# A lower bound from local energies: 5 electrons in 4 orbitals of the methyleneamidogen radical

The methyleneamidogen radical (CH₂N, SMILES C=[N]). Bond lengths in Å: C–H4 1.10. We keep 5 electrons in 4 atom-centred combinations of ROHF/cc-pVDZ orbitals of the doublet, and freeze the other 10. They are 1 = sp(N), 2 = sp(C→H4), 3 = s(H4), 4 = p(N). Only the Coulomb integrals (pp|qq) and the larger exchange integrals (pq|pq) are kept, and the mean field of the others is included in h. Off-diagonal elements of h that are smaller than 30 millihartree are dropped.

H = Σ h_pq E_pq + ½ Σ (pq|rs) (E_pq E_rs − δ_qr E_ps), where E_pq = a†_p↑ a_q↑ + a†_p↓ a_q↓. It is defined by these rounded integrals, in units of 10 millihartree, with h_pq = h_qp and (pq|rs) = (qp|rs) = (rs|pq). Any others are zero.
h11 = −252, h22 = −199, h33 = −157, h44 = −225, h12 = 4, h23 = −40, h24 = −16, h34 = 4
(11|11) = 77, (11|22) = 30, (11|33) = 21, (11|44) = 63, (22|22) = 82, (22|33) = 50, (22|44) = 35, (33|33) = 80, (33|44) = 25, (44|44) = 68
(14|14) = 9

Proved bounds are rounded outwards, and the gaps between them come from the printed numbers. Means, estimates and other approximate numbers below are rounded one at a time, so a list of them can miss its exact total in the last digit, and one that shows as zero may just be small. The bounds and gains that are used to compare choices come from unrounded coefficients, so a proof with rounded ones can differ from them. Choices that are combined are tuned again together, so their gains do not simply add.

The aim is to bound the lowest energy E with three up and two down electrons from below, using only a guess at the sizes of the ground state's amplitudes.

## A trial state

For an upper bound use a Gutzwiller state ψ. Start from the determinant with these molecular orbitals, given as unnormalized combinations of orbitals 1 to 4:
two electrons in each of (50, −1, 1, 0) and (0, 25, 24, 10)
one up electron in (0, −3, −17, 50)
Expand it in occupations of the original orbitals, and multiply each term by g_p for every doubly occupied p, with g = (1, 0.95, 0.7, 0.5).
Let z1 be the number of electrons in orbital 1 minus one, m1 its up electrons minus its down electrons, and so on. Summing exactly over the determinants of ψ gives, after rounding,
⟨z⟩ ≈ (1.00, 0.11, −0.11, 0.00)
⟨z²⟩ ≈ (1.00, 0.42, 0.41, 0.05)
The off-diagonal elements of h contribute −83.57 to its energy and the rest of H −666.13, both rounded up, so E ≤ −749.70.

## One square for each pair of determinants

Choose any positive number u_I for each determinant I. If H connects I and J by the element t, take the vector v = u_J |I⟩ ± u_I |J⟩, with the sign of t. The nonnegative operator |t| v v†/(u_I u_J) has that same element, and has |t| u_J/u_I and |t| u_I/u_J on its diagonal. Subtracting one of these for every such pair leaves a diagonal operator, with the values
e_I = H_II − Σ_J |H_IJ| u_J/u_I, summed over J ≠ I.
So E is at least the lowest of these local energies, which is Barta's inequality. The off-diagonal elements of H are the h_pq, for an electron that moves between p and q, and the exchange integrals (pq|pq), for two opposite spins that change places or a pair that moves. Measure the local energies from −679, the lowest H_II, and write a determinant by what each orbital holds.

Taking every u = 1 gives Gershgorin's bound.

The lowest local energies are those of these determinants, and of any with the same sum:
|2↓↑↑⟩: 0 − 2·40 − 2·16 − 4 = −116
|2↑↓↑⟩: 0 − 2·40 − 3·4 = −92
|220↑⟩: 18 − 2·40 − 16 − 4 = −82
So E ≥ −679 − 116 = −795. The mean local energy, weighted by u², is about −13.46.
That mean is the energy of u itself when the signs are ignored, so no choice of u can give a bound above it.

## Improving the guess

Raising u for a determinant raises its own local energy and lowers its neighbours'. So u should grow where the local energy is lowest. Take u to be a product of factors g^f, like a Jastrow factor, where each f is a simple function of the occupations. These are the families to try:
- each orbital's charge: z1, z2, z3, z4
- Gutzwiller factors: z1², z2², z3², z4²
- each orbital's spin: m1, m2, m3, m4
- spins across the strong hops: m2 m3, m2 m4
- charges across the strong hops: z2 z3, z2 z4
- both ends of a strong hop charged: z2² z3², z2² z4²
- other pairs of charges: z1 z2, z1 z3, z1 z4, z3 z4
- other coupled spins: m1 m2, m1 m4, m3 m4
A family is promising if it accounts for much of the variation in the local energy. So each round shows the share of its variance, weighted by u², that a least-squares fit gains from the family. But the bound depends only on the lowest local energies, so a family helps only if it tells those determinants from their neighbours. The last column is the lowest local energy with that family added, when all the g are tuned to make it highest (computed, not proved). We take the best by that column, for up to four rounds. After each choice we tune the g with a preference for values near 1, round them, and then adjust them in steps of 0.01 to raise the bound. That preference, as well as the rounding, can leave the bound below the value in the table.

## Round 1

| family | share of the variance | lowest local energy |
| --- | --- | --- |
| each orbital's charge | 68% | −113.0 |
| Gutzwiller factors | 19% | −88.1 |
| each orbital's spin | 1% | −93.7 |
| spins across the strong hops | 15% | −92.2 |
| charges across the strong hops | 44% | −98.2 |
| both ends of a strong hop charged | 6% | −98.2 |
| other pairs of charges | 50% | −116.0 |
| other coupled spins | 1% | −103.3 |

Take Gutzwiller factors. Tuning, rounding and adjusting the g gives
u = 1.37^(z1²) · 1.02^(z2²) · 0.83^(z3²) · 0.54^(z4²)

The lowest local energies are those of these determinants, and of any with the same sum, where the ratios are shown rounded:
|2↓↑↑⟩: 0 − 80·0.8466 − 32·0.5508 − 4·0.7445 ≈ −88.33
|↑↓↑2⟩: 27 − 80·0.8466 − 16·1.8889 − 8·1.3974 − 4·1.5370 ≈ −88.28
|↑022⟩: 70 − 80·1.18120 − 32·1.81554 − 4·1.34314 ≈ −87.97
So E ≥ −679 − 88.34 = −767.34. The mean local energy, weighted by u², is about −18.82.

## Round 2

| family | share of the variance | lowest local energy |
| --- | --- | --- |
| each orbital's charge | 69% | −83.6 |
| each orbital's spin | 4% | −80.9 |
| spins across the strong hops | 5% | −80.3 |
| charges across the strong hops | 74% | −83.0 |
| both ends of a strong hop charged | 2% | −83.0 |
| other pairs of charges | 69% | −83.3 |
| other coupled spins | 1% | −83.9 |

Take spins across the strong hops. Tuning, rounding and adjusting the g gives
u = 1.19^(z1²) · 1.25^(z2²) · 1.22^(z3²) · 0.49^(z4²) · 0.58^(m2 m3) · 0.95^(m2 m4)

The lowest local energies are those of these determinants, and of any with the same sum, where the ratios are shown rounded:
|220↑⟩: 18 − 40·1.19009 − 40·1.07405 − 16·0.39200 − 4·0.40164 ≈ −80.44
|↑↓↑2⟩: 27 − 80·0.8845 − 16·1.4796 − 8·0.8628 − 4·1.5201 ≈ −80.42
|22↑0⟩: 41 − 16·2.963 − 40·0.976 − 16·0.997 − 4·2.490 − 9·1.000 ≈ −80.36
So E ≥ −679 − 80.45 = −759.45. The mean local energy, weighted by u², is about −17.76.

## Round 3

| family | share of the variance | lowest local energy |
| --- | --- | --- |
| each orbital's charge | 70% | −75.7 |
| each orbital's spin | 0% | −78.9 |
| charges across the strong hops | 73% | −77.8 |
| both ends of a strong hop charged | 1% | −78.1 |
| other pairs of charges | 70% | −75.5 |
| other coupled spins | 0% | −78.9 |

Take other pairs of charges. Tuning, rounding and adjusting the g gives
u = 1.81^(z1²) · 1.23^(z2²) · 1.17^(z3²) · 0.51^(z4²) · 0.58^(m2 m3) · 0.94^(m2 m4) · 1.59^(z1 z2) · 1.42^(z1 z3) · 1.6^(z1 z4) · 1.05^(z3 z4)

The lowest local energies are those of these determinants, and of any with the same sum, where the ratios are shown rounded:
|2↑↓↑⟩: 0 − 40·0.9943 − 40·0.7930 − 4·0.4193 − 4·0.3951 − 4·0.3112 ≈ −75.99
|↓↑↑2⟩: 27 − 16·4.158 − 4·3.863 − 4·3.718 − 4·1.509 ≈ −75.89
|20↑2⟩: 39 − 16·2.90567 − 40·1.01438 − 16·0.97747 − 4·2.03603 − 4·0.76960 − 4·0.25889 ≈ −75.96
So E ≥ −679 − 76 = −755. The mean local energy, weighted by u², is about −50.56.

## Round 4

| family | share of the variance | lowest local energy |
| --- | --- | --- |
| each orbital's charge | 11% | −72.9 |
| each orbital's spin | 0% | −74.4 |
| charges across the strong hops | 11% | −72.9 |
| both ends of a strong hop charged | 2% | −73.0 |
| other coupled spins | 0% | −74.4 |

Take each orbital's charge. Tuning, rounding and adjusting the g gives
u = 1.63^(z1²) · 1.32^(z2²) · 1.58^(z3²) · 0.57^(z4²) · 0.4^(m2 m3) · 0.95^(m2 m4) · 1.36^(z1 z2) · 1.54^(z1 z3) · 0.69^(z1 z4) · 1.42^(z3 z4) · 2.34^(z1) · 0.64^(z2) · 0.5^(z3) · 1.34^(z4)

The lowest local energies are those of these determinants, and of any with the same sum, where the ratios are shown rounded:
|2↓↑↑⟩: 0 − 40·0.896 − 40·0.701 − 16·0.304 − 16·0.269 − 4·0.084 ≈ −73.38
|2↑↓↑⟩: 0 − 40·0.9926 − 40·0.7769 − 4·0.3207 − 4·0.2224 − 4·0.0933 ≈ −73.33
|220↑⟩: 18 − 40·1.11624 − 40·1.00741 − 16·0.32303 − 4·0.30044 ≈ −73.32
So E ≥ −679 − 73.39 = −752.39. The mean local energy, weighted by u², is about −71.62.

## Where the slack is

The bound is about 2.69 below the upper bound. In ψ the squares account for 2.31 of that, and local energies above the lowest for 0.37. Rounding accounts for the remaining 0.01. A perfect u would make all the local energies equal, and give about −751.71 (computed, not proved), which is the lowest energy if every off-diagonal element of H is made negative. The rest of the way to E is the price of ignoring the signs, which can't all be favourable around every loop of moves.

## Result

So −752.39 ≤ E ≤ −749.70 is proved for this Hamiltonian. The window is 2.69 wide (about 27 millihartree). Diagonalizing in floating point gives E ≈ −749.74, which isn't part of the proof.

# The same method for 5 electrons in 4 orbitals of the methyleneamidogen radical with its C–H4 bond stretched to 1.30 Å

The methyleneamidogen radical (CH₂N, SMILES C=[N]), with its C–H4 bond stretched from 1.10 to 1.30 Å. We keep 5 electrons in 4 atom-centred combinations of ROHF/cc-pVDZ orbitals of the doublet, and freeze the other 10. They are 1 = sp(N), 2 = sp(C→H4), 3 = s(H4), 4 = p(N). Only the Coulomb integrals (pp|qq) and the larger exchange integrals (pq|pq) are kept, and the mean field of the others is included in h. Off-diagonal elements of h that are smaller than 30 millihartree are dropped.

H = Σ h_pq E_pq + ½ Σ (pq|rs) (E_pq E_rs − δ_qr E_ps), where E_pq = a†_p↑ a_q↑ + a†_p↓ a_q↓. It is defined by these rounded integrals, in units of 10 millihartree, with h_pq = h_qp and (pq|rs) = (qp|rs) = (rs|pq). Any others are zero.
h11 = −251, h22 = −194, h33 = −154, h44 = −224, h12 = 4, h23 = −29, h24 = −15, h34 = 3
(11|11) = 77, (11|22) = 30, (11|33) = 20, (11|44) = 63, (22|22) = 78, (22|33) = 45, (22|44) = 35, (33|33) = 75, (33|44) = 23, (44|44) = 68
(14|14) = 9

The aim is to bound the lowest energy E with three up and two down electrons from below, using only a guess at the sizes of the ground state's amplitudes.

## A trial state

For an upper bound use a Gutzwiller state ψ. Start from the determinant with these molecular orbitals, given as unnormalized combinations of orbitals 1 to 4:
two electrons in each of (20, 0, 1, 0) and (0, 19, 20, 10)
one up electron in (0, −1, −9, 20)
Expand it in occupations of the original orbitals, and multiply each term by g_p for every doubly occupied p, with g = (0.95, 1, 0.6, 0.45).
Summing exactly over the determinants of ψ gives, after rounding,
⟨z⟩ ≈ (1.00, 0.09, −0.08, −0.01)
⟨z²⟩ ≈ (1.00, 0.40, 0.37, 0.08)
The off-diagonal elements of h contribute −62.579 to its energy and the rest of H −663.401, both rounded up, so E ≤ −725.98.

## One square for each pair of determinants

The off-diagonal elements of H are the h_pq, for an electron that moves between p and q, and the exchange integrals (pq|pq), for two opposite spins that change places or a pair that moves. Measure the local energies from −677, the lowest H_II, and write a determinant by what each orbital holds.

Taking every u = 1 gives Gershgorin's bound.

The lowest local energies are those of these determinants, and of any with the same sum:
|2↓↑↑⟩: 0 − 2·29 − 2·15 − 4 = −92
|2↑↓↑⟩: 0 − 2·29 − 2·3 − 4 = −68
|↑↓↑2⟩: 26 − 2·29 − 15 − 2·4 − 3 = −58
So E ≥ −677 − 92 = −769. The mean local energy, weighted by u², is about −2.50.

## Improving the guess

Take u to be a product of factors g^f, like a Jastrow factor, where each f is a simple function of the occupations. These are the families to try:
- each orbital's charge: z1, z2, z3, z4
- Gutzwiller factors: z1², z2², z3², z4²
- each orbital's spin: m1, m2, m3, m4
- spins across the strong hops: m2 m3, m2 m4
- charges across the strong hops: z2 z3, z2 z4
- both ends of a strong hop charged: z2² z3², z2² z4²
- other pairs of charges: z1 z2, z1 z3, z1 z4, z3 z4
- other coupled spins: m1 m2, m1 m4, m3 m4
The last column is the lowest local energy with that family added, when all the g are tuned to make it highest (computed, not proved).

## Round 1

| family | share of the variance | lowest local energy |
| --- | --- | --- |
| each orbital's charge | 67% | −89.0 |
| Gutzwiller factors | 23% | −66.1 |
| each orbital's spin | 1% | −71.9 |
| spins across the strong hops | 13% | −64.7 |
| charges across the strong hops | 41% | −74.6 |
| both ends of a strong hop charged | 8% | −74.6 |
| other pairs of charges | 54% | −92.0 |
| other coupled spins | 1% | −79.0 |

Take spins across the strong hops. Tuning, rounding and adjusting the g gives
u = 0.82^(m2 m3) · 0.86^(m2 m4)

The lowest local energies are those of these determinants, and of any with the same sum, where the ratios are shown rounded:
|2↓↑↑⟩: 0 − 92·0.7052 ≈ −64.88
|2↑↓↑⟩: 0 − 68·0.9535 ≈ −64.84
|220↑⟩: 25 − 29·1.418 − 29·1.049 − 18·1.000 ≈ −64.54
So E ≥ −677 − 64.88 = −741.88. The mean local energy, weighted by u², is about −7.06.

## Round 2

| family | share of the variance | lowest local energy |
| --- | --- | --- |
| each orbital's charge | 63% | −61.1 |
| Gutzwiller factors | 11% | −56.5 |
| each orbital's spin | 2% | −58.2 |
| charges across the strong hops | 53% | −58.3 |
| both ends of a strong hop charged | 2% | −58.1 |
| other pairs of charges | 50% | −61.4 |
| other coupled spins | 3% | −64.7 |

Take Gutzwiller factors. Tuning, rounding and adjusting the g gives
u = 0.55^(m2 m3) · 0.92^(m2 m4) · 1.16^(z1²) · 1.21^(z2²) · 1.21^(z3²) · 0.63^(z4²)

The lowest local energies are those of these determinants, and of any with the same sum, where the ratios are shown rounded:
|2↓↑↑⟩: 0 − 58·0.74083 − 30·0.38572 − 4·0.52781 ≈ −56.65
|220↑⟩: 25 − 29·1.350 − 29·1.142 − 18·0.521 ≈ −56.65
|↑022⟩: 62 − 58·1.2418 − 30·1.4259 − 4·0.9587 ≈ −56.64
So E ≥ −677 − 56.66 = −733.66. The mean local energy, weighted by u², is about −8.78.

## Round 3

| family | share of the variance | lowest local energy |
| --- | --- | --- |
| each orbital's charge | 69% | −53.8 |
| each orbital's spin | 0% | −55.9 |
| charges across the strong hops | 74% | −53.3 |
| both ends of a strong hop charged | 1% | −53.8 |
| other pairs of charges | 69% | −52.9 |
| other coupled spins | 0% | −55.9 |

Take other pairs of charges. Tuning, rounding and adjusting the g gives
u = 0.65^(m2 m3) · 0.91^(m2 m4) · 2^(z1²) · 1.16^(z2²) · 1.03^(z3²) · 0.53^(z4²) · 1.63^(z1 z2) · 1.54^(z1 z3) · 1.64^(z1 z4) · 1.15^(z3 z4)

The lowest local energies are those of these determinants, and of any with the same sum, where the ratios are shown rounded:
|2↓↑↑⟩: 0 − 29·0.7480 − 29·0.6677 − 15·0.3659 − 15·0.3614 − 4·0.3431 ≈ −53.34
|220↑⟩: 25 − 29·1.3369 − 29·1.1070 − 15·0.3997 − 3·0.4832 ≈ −53.32
|↑↓↑2⟩: 26 − 29·0.893 − 15·1.423 − 29·0.675 − 4·1.517 − 3·1.388 − 4·0.564 ≈ −53.31
So E ≥ −677 − 53.34 = −730.34. The mean local energy, weighted by u², is about −35.71.

## Round 4

| family | share of the variance | lowest local energy |
| --- | --- | --- |
| each orbital's charge | 10% | −50.9 |
| each orbital's spin | 0% | −51.9 |
| charges across the strong hops | 10% | −50.9 |
| both ends of a strong hop charged | 2% | −51.0 |
| other coupled spins | 0% | −51.9 |

Take each orbital's charge. Tuning, rounding and adjusting the g gives
u = 0.47^(m2 m3) · 0.92^(m2 m4) · 1.64^(z1²) · 1.23^(z2²) · 1.34^(z3²) · 0.59^(z4²) · 1.37^(z1 z2) · 1.53^(z1 z3) · 0.7^(z1 z4) · 1.44^(z3 z4) · 2.45^(z1) · 0.63^(z2) · 0.52^(z3) · 1.27^(z4)

The lowest local energies are those of these determinants, and of any with the same sum, where the ratios are shown rounded:
|2↓↑↑⟩: 0 − 29·0.773 − 29·0.657 − 15·0.323 − 15·0.305 − 4·0.083 ≈ −51.22
|↓↑↑2⟩: 26 − 4·8.53 − 15·2.20 − 3·1.82 − 4·1.15 ≈ −51.18
|22↑0⟩: 38 − 15·3.2824 − 29·0.6974 − 15·0.7251 − 3·2.5378 − 9·0.1432 ≈ −51.24
So E ≥ −677 − 51.24 = −728.24. The mean local energy, weighted by u², is about −49.92.

## Where the slack is

The bound is about 2.26 below the upper bound. In ψ the squares account for 1.96 of that, and local energies above the lowest for 0.30. A perfect u would make all the local energies equal, and give about −727.69 (computed, not proved), which is the lowest energy if every off-diagonal element of H is made negative. The rest of the way to E is the price of ignoring the signs, which can't all be favourable around every loop of moves.

## Result

So −728.24 ≤ E ≤ −725.98 is proved for this Hamiltonian. The window is 2.26 wide (about 23 millihartree). Diagonalizing in floating point gives E ≈ −726.04, which isn't part of the proof.

# The same method for 5 electrons in 4 orbitals of the methyleneamidogen radical with its C–H4 bond stretched to 1.90 Å

The methyleneamidogen radical (CH₂N, SMILES C=[N]), with its C–H4 bond stretched from 1.10 to 1.90 Å. Bond lengths in Å: C–N 1.21. We keep 5 electrons in 4 atom-centred combinations of ROHF/cc-pVDZ orbitals of the doublet, and freeze the other 10. They are 1 = sp(N), 2 = sp(C), 3 = p(N), 4 = s(H4). Only the Coulomb integrals (pp|qq) and the larger exchange integrals (pq|pq) are kept, and the mean field of the others is included in h. Off-diagonal elements of h that are smaller than 30 millihartree are dropped.

H = Σ h_pq E_pq + ½ Σ (pq|rs) (E_pq E_rs − δ_qr E_ps), where E_pq = a†_p↑ a_q↑ + a†_p↓ a_q↓. It is defined by these rounded integrals, in units of 10 millihartree, with h_pq = h_qp and (pq|rs) = (qp|rs) = (rs|pq). Any others are zero.
h11 = −251, h22 = −178, h33 = −223, h44 = −133, h23 = −18, h24 = −13, h34 = 3
(11|11) = 78, (11|22) = 31, (11|33) = 66, (11|44) = 17, (22|22) = 66, (22|33) = 37, (22|44) = 31, (33|33) = 73, (33|44) = 19, (44|44) = 64
(13|13) = 9

The aim is to bound the lowest energy E with three up and two down electrons from below, using only a guess at the sizes of the ground state's amplitudes.

## A trial state

For an upper bound use a Gutzwiller state ψ. Start from the determinant with these molecular orbitals, given as unnormalized combinations of orbitals 1 to 4:
two electrons in each of (1, 0, 0, 0) and (0, 9, 10, 8)
one up electron in (0, −1, −7, 10)
Expand it in occupations of the original orbitals, and multiply each term by g_p for every doubly occupied p, with g = (1, 1, 0.4, 0.3).
Summing exactly over the determinants of ψ gives, after rounding,
⟨z⟩ ≈ (1.00, 0.10, −0.08, −0.02)
⟨z²⟩ ≈ (1.00, 0.32, 0.27, 0.10)
The off-diagonal elements of h contribute −39.27 to its energy and the rest of H −640.92, both rounded up, so E ≤ −680.19.

## One square for each pair of determinants

The off-diagonal elements of H are the h_pq, for an electron that moves between p and q, and the exchange integrals (pq|pq), for two opposite spins that change places or a pair that moves. Measure the local energies from −652, the lowest H_II, and write a determinant by what each orbital holds.

Taking every u = 1 gives Gershgorin's bound.

The lowest local energies are those of these determinants, and of any with the same sum:
|2↓↑↑⟩: 0 − 2·18 − 2·13 = −62
|2↑↓↑⟩: 0 − 2·18 − 2·3 = −42
|220↑⟩: 25 − 2·18 − 13 − 9 − 3 = −36
So E ≥ −652 − 62 = −714. The mean local energy, weighted by u², is about 12.21.

## Improving the guess

Take u to be a product of factors g^f, like a Jastrow factor, where each f is a simple function of the occupations. These are the families to try:
- each orbital's charge: z1, z2, z3, z4
- Gutzwiller factors: z1², z2², z3², z4²
- each orbital's spin: m1, m2, m3, m4
- spins across the strong hops: m2 m3, m2 m4
- charges across the strong hops: z2 z3, z2 z4
- both ends of a strong hop charged: z2² z3², z2² z4²
- other pairs of charges: z1 z2, z1 z3, z1 z4, z3 z4
- other coupled spins: m1 m3, m3 m4
The last column is the lowest local energy with that family added, when all the g are tuned to make it highest (computed, not proved).

## Round 1

| family | share of the variance | lowest local energy |
| --- | --- | --- |
| each orbital's charge | 64% | −62.0 |
| Gutzwiller factors | 30% | −40.2 |
| each orbital's spin | 2% | −47.4 |
| spins across the strong hops | 13% | −43.3 |
| charges across the strong hops | 30% | −48.2 |
| both ends of a strong hop charged | 14% | −47.7 |
| other pairs of charges | 67% | −62.0 |
| other coupled spins | 1% | −51.0 |

Take Gutzwiller factors. Tuning, rounding and adjusting the g gives
u = 1.04^(z2²) · 0.72^(z3²) · 0.49^(z4²)

The lowest local energies are those of these determinants, and of any with the same sum, where the ratios are shown rounded:
|2↓↑↑⟩: 0 − 36·0.7488 − 26·0.5096 ≈ −40.21
|220↑⟩: 25 − 36·1.33547 − 9·1.00000 − 13·0.47115 − 3·0.68056 ≈ −40.24
|↑022⟩: 59 − 26·1.9623 − 36·1.3355 ≈ −40.10
So E ≥ −652 − 40.25 = −692.25. The mean local energy, weighted by u², is about 3.31.

## Round 2

| family | share of the variance | lowest local energy |
| --- | --- | --- |
| each orbital's charge | 60% | −37.7 |
| each orbital's spin | 2% | −35.3 |
| spins across the strong hops | 3% | −35.3 |
| charges across the strong hops | 63% | −37.9 |
| both ends of a strong hop charged | 2% | −39.7 |
| other pairs of charges | 67% | −34.8 |
| other coupled spins | 1% | −36.6 |

Take other pairs of charges. Tuning, rounding and adjusting the g gives
u = 0.95^(z2²) · 0.66^(z3²) · 0.51^(z4²) · 2.02^(z1 z2) · 1.76^(z1 z3) · 2.1^(z1 z4) · 1.19^(z3 z4)

The lowest local energies are those of these determinants, and of any with the same sum, where the ratios are shown rounded:
|2↓↑↑⟩: 0 − 18·0.7196 − 18·0.5463 − 13·0.5037 − 13·0.4660 ≈ −35.39
|220↑⟩: 25 − 36·1.3896 − 13·0.4690 − 9·0.2451 − 3·0.6476 ≈ −35.27
|2↑02⟩: 40 − 13·2.1322 − 18·1.4924 − 6·2.9630 − 9·0.3211 ≈ −35.25
So E ≥ −652 − 35.4 = −687.4. The mean local energy, weighted by u², is about −5.39.

## Round 3

| family | share of the variance | lowest local energy |
| --- | --- | --- |
| each orbital's charge | 3% | −34.8 |
| each orbital's spin | 4% | −30.2 |
| spins across the strong hops | 6% | −30.2 |
| charges across the strong hops | 3% | −34.8 |
| both ends of a strong hop charged | 1% | −34.8 |
| other coupled spins | 2% | −31.3 |

Take each orbital's spin. Tuning, rounding and adjusting the g gives
u = 0.9^(z2²) · 0.75^(z3²) · 0.68^(z4²) · 2.07^(z1 z2) · 1.78^(z1 z3) · 2.19^(z1 z4) · 1.15^(z3 z4) · 0.8^(m2) · 0.93^(m3) · 1.34^(m4)

The lowest local energies are those of these determinants, and of any with the same sum, where the ratios are shown rounded:
|2↓↑↑⟩: 0 − 18·0.6752 − 18·0.4993 − 13·0.3866 − 13·0.3454 ≈ −30.66
|2↑↑↓⟩: 0 − 13·1.0845 − 13·0.9689 − 3·0.7862 − 3·0.5194 ≈ −30.61
|22↑0⟩: 36 − 13·2.8956 − 13·1.0321 − 18·0.5360 − 3·1.9552 ≈ −30.57
So E ≥ −652 − 30.66 = −682.66. The mean local energy, weighted by u², is about −7.35.

## Round 4

| family | share of the variance | lowest local energy |
| --- | --- | --- |
| each orbital's charge | 4% | −30.2 |
| spins across the strong hops | 2% | −30.2 |
| charges across the strong hops | 4% | −30.2 |
| both ends of a strong hop charged | 1% | −30.2 |
| other coupled spins | 2% | −30.2 |

None of these beats the previous table's best by more than 2 millihartree, so stop.

## Where the slack is

The bound is about 2.47 below the upper bound. In ψ the squares account for 2.27 of that, and local energies above the lowest for 0.19. Rounding accounts for the remaining 0.01. A perfect u would give about −682.16 (computed, not proved), which is the lowest energy if every off-diagonal element of H is made negative. The rest of the way to E is the price of ignoring the signs, which can't all be favourable around every loop of moves.

## Result

So −682.66 ≤ E ≤ −680.19 is proved for this Hamiltonian. The window is 2.47 wide (about 25 millihartree). Diagonalizing in floating point gives E ≈ −680.38, which isn't part of the proof.